Ising model on the stacked kagome lattice, with J₁, J₁′, J₂ and h

The infinite stacked kagome lattice consists of the integer points (x, y, z) with x and y not both even, with metric R² = x² + xy + y² + z². Each site has a spin σ = ±1, and H = Σ J σᵢσⱼ − Σ h σᵢ, counting each pair once, with couplings labelled by symmetry class.

class | R² | example | pairs per site
1 | 1 | (1,0,0) to (0,1,0), Δz = 0 | 2
1′ | 1 | (1,0,0) to (1,0,1), Δz = ±1 | 1
2 | 2 | (0,1,0) to (1,0,1) | 4

Bound the ground-state energy per site, E₀, for (J₁, J₁′, J₂, h) = (6, 1, −1, 5), (2, 1, 1, 16), (6, 2, 3, 1) and (5, 1, −1, 1).

With spatial averages M = ⟨σ⟩ and C = ⟨σᵢσⱼ⟩, the energy per site is E = 2J₁C₁ + J₁′C₁′ + 4J₂C₂ − hM. An inequality that holds in every state of a small cluster can be averaged over all the cluster's symmetry images. That makes it a linear constraint on these moments in any configuration, periodic or not. Below, a, b, c, … are the values on a cluster's sites, in order, and brackets give the classes of their pairs. Each step adds a constraint that the last optimum violates, and minimizes E again. The steps were picked from a wider search, with the final certificate known.

For (6, 1, −1, 5), E = −5M + 12C₁ + C₁′ − 4C₂. Term by term, E ≥ −22 at the moments (M, C₁, C₁′, C₂) = (1, −1, −1, 1).
On the pair a (1,0,0), b (0,1,0) [in class 1], L₁ = ⟨(1−a)(1−b)⟩ = 1 − 2M + C₁ ≥ 0. It was −2 at the last optimum; now linear programming gives E ≥ −17 at (0, −1, −1, 1).
On the equilateral triangle a (1,0,0), b (0,1,0), c (1,1,0) [all pairs in class 1], ⟨(a+b+c)²⟩ = 3 + 6C₁ ≥ 1, as the sum is odd, so L₂ = 1 + 3C₁ ≥ 0. It was −2; now E ≥ −32/3 at (1/3, −1/3, −1, 1).
On (1,0,0), (1,0,1) [in class 1′], L₃ = ⟨(1−a)(1−b)⟩ = 1 − 2M + C₁′ ≥ 0. It was −2/3; now E ≥ −10 at (1/3, −1/3, −1/3, 1).
On (1,0,0), (0,1,0), (1,1,1) [ab in class 1; ac, bc in 2], (a+b−c)² ≥ 1 gives L₄ = 1 + C₁ − 2C₂ ≥ 0. It was −4/3; now E ≥ −22/3 at (1/3, −1/3, −1/3, 1/3).
The certificate is E + 22/3 = (3/2)L₁ + (17/6)L₂ + L₃ + 2L₄, in which no term is negative. From above, a search of periodic cells suggests σ = −1 only at (0,1,0), (1,0,1), with periods (2,0,0), (0,2,0), (0,0,2) (6-site cell). Per cell 8 of 12, 4 of 6 and 8 of 24 pairs are antiparallel, which matches the optimum, so E₀ = −22/3.
Relative to the ordering energy (a uniformly random configuration’s energy minus this one’s), 22/3, the gap went 200%, 132%, 45%, 36%, 0, and dropping one constraint reopens it to 27% (L₁), 77% (L₂), 9.1% (L₃) or 36% (L₄). For general couplings the multipliers are (h − 2J₁′)/2 on L₁, (4J₁ + 2J₁′ + 4J₂ − h)/6 on L₂, J₁′ on L₃ and −2J₂ on L₄. Varying h alone, the proof holds for 2 ≤ h ≤ 22. Below 2 the structure is beaten by σ = −1 only where y + z ≡ 0 mod 2 (6-site cell), with moments (0, −1/3, −1, 1/3). Above 22 it is beaten by σ = +1 everywhere, with moments (1, 1, 1, 1).

For (2, 1, 1, 16), E = −16M + 4C₁ + C₁′ + 4C₂. With L₁ to L₄, E ≥ −15 at (1, 1, 1, −1).
On (0,1,0), (1,0,1) [in class 2], L₅ = ⟨(1−a)(1−b)⟩ = 1 − 2M + C₂ ≥ 0. It was −2; now E ≥ −25/3 at (1/3, −1/3, −1/3, −1/3).
On the square a (1,0,0), b (0,1,0), c (1,0,1), d (0,1,1) [ab, cd in 1; ac, bd in 1′; ad, bc in 2], ⟨(a+b+c+d−1)²⟩ = 5 − 8M + 4C₁ + 4C₁′ + 4C₂ ≥ 1, so L₆ = 1 − 2M + C₁ + C₁′ + C₂ ≥ 0. It was −2/3; now E ≥ −8 at (1/2, 0, 0, 0).
On a (1,0,0), b (0,1,0), c (1,1,0), d (1,0,1), e (0,1,1) [ab, ac, bc, de in 1; ad, be in 1′; ae, bd, cd, ce in 2], ⟨(a+b+c+d+e−2)²⟩ = 9 − 20M + 8C₁ + 4C₁′ + 8C₂ ≥ 1, so L₇ = 2 − 5M + 2C₁ + C₁′ + 2C₂ ≥ 0. It was −1/2; now E ≥ −39/5 at (3/5, 1/5, 1/5, 1/5).
On a (1,0,0), b (0,1,0), c (1,1,0), d (1,0,1), e (0,1,1), f (1,1,1) [ab, ac, bc, de, df, ef in 1; ad, be, cf in 1′; ae, af, bd, bf, cd, ce in 2], ⟨(a+b+c+d+e+f−3)²⟩ = 15 − 36M + 12C₁ + 6C₁′ + 12C₂ ≥ 1, so L₈ = 7 − 18M + 6C₁ + 3C₁′ + 6C₂ ≥ 0. It was −4/5; now E ≥ −23/3 at (2/3, 1/3, 1/3, 1/3).
The certificate is E + 23/3 = 3L₁ + (1/2)L₃ + 3L₅ + (1/6)L₈. Take σ = −1 only at (1,1,0), with periods (2,0,0), (0,2,0), (0,0,2) (6-site cell). Per cell 4 of 12, 2 of 6 and 8 of 24 pairs are antiparallel, which matches the optimum, so E₀ = −23/3.
Relative to the ordering energy, 23/3, the gap went 96%, 8.7%, 4.3%, 1.7%, 0, and dropping one constraint reopens it to 14% (L₁), 8.7% (L₃), 26% (L₅) or 1.7% (L₈). As M = 2/3 − (1/2)L₁ − (1/4)L₃ − (1/2)L₅ + (1/12)L₈, any configuration within ε of E₀ has 2/3 − (1/2)ε ≤ M ≤ 2/3 + (1/2)ε.

For (6, 2, 3, 1), E = −M + 12C₁ + 2C₁′ + 12C₂. With L₁ to L₈, E ≥ −52/3 at (−2/3, −1/3, −1, −1).
On the sites of L₄, (a+b+c)² ≥ 1 gives L₉ = 1 + C₁ + 2C₂ ≥ 0. It was −4/3; now E ≥ −29/3 at (−1/3, −1/3, −1, −1/3).
On (1,0,0), (0,1,0), (1,0,1) [ab in 1; ac in 1′; bc in 2], (a+b+c)² ≥ 1 gives L₁₀ = 1 + C₁ + C₁′ + C₂ ≥ 0. It was −2/3; now E ≥ −26/3 at (0, −1/3, −1/3, −1/3).
On the sites of L₇, ⟨(a+b+c+d+e)²⟩ = 5 + 8C₁ + 4C₁′ + 8C₂ ≥ 1, so L₁₁ = 1 + 2C₁ + C₁′ + 2C₂ ≥ 0. It was −2/3; now E ≥ −113/15 at (1/5, −1/3, 1/3, −1/3).
On the sites of L₈, ⟨(a+b+c+d+e+f−1)²⟩ = 7 − 12M + 12C₁ + 6C₁′ + 12C₂ ≥ 1, so L₁₂ = 1 − 2M + 2C₁ + C₁′ + 2C₂ ≥ 0. It was −2/5; now E ≥ −22/3 at (0, −1/3, 1/3, −1/3).
The certificate is E + 22/3 = (4/3)L₂ + 4L₉ + (3/2)L₁₁ + (1/2)L₁₂. Take σ = −1 only at (1,0,0), (1,1,0), (1,0,1), with periods (2,0,0), (0,2,0), (0,0,2) (6-site cell). Per cell 8 of 12, 2 of 6 and 16 of 24 pairs are antiparallel, which matches the optimum, so E₀ = −22/3.
Relative to the ordering energy, 22/3, the gap went 136%, 32%, 18%, 2.7%, 0, and dropping one constraint reopens it to 36% (L₂), 36% (L₉), 14% (L₁₁) or 2.7% (L₁₂). The simpler choice of σ = −1 only where y ≡ 0 mod 2 (3-site cell) has moments (1/3, −1/3, 1, −1/3), so the certificate's nonzero term is L₁₁ = 2/3, and it lies (3/2)·(2/3) = 1 above the lower bound.

For (5, 1, −1, 1), E = −M + 10C₁ + C₁′ − 4C₂. With L₁ to L₁₂, E ≥ −17/3 at (0, −1/3, −1, 1/3).
The certificate is E + 17/3 = (8/3)L₂ + (1/2)L₃ + 2L₄ + (1/2)(1 + C₁′). Take σ = −1 only where y + z ≡ 0 mod 2 (6-site cell). Per cell 8 of 12, 6 of 6 and 8 of 24 pairs are antiparallel, which matches the optimum, so E₀ = −17/3.
Relative to the ordering energy, 17/3, dropping one constraint reopens the gap to 59% (L₂) or 47% (L₄). Dropping just L₃ costs nothing. For general couplings the multipliers are (2J₁ + 2J₂)/3 on L₂, h/2 on L₃, −2J₂ on L₄ and (2J₁′ − h)/2 on (1 + C₁′). Varying h alone, the proof holds for 0 ≤ h ≤ 2. Above 2 the structure is beaten by σ = −1 only at (0,1,0), (1,0,1), with periods (2,0,0), (0,2,0), (0,0,2) (6-site cell), with moments (1/3, −1/3, −1/3, 1/3).

The searches whose results were kept took 0.8 s.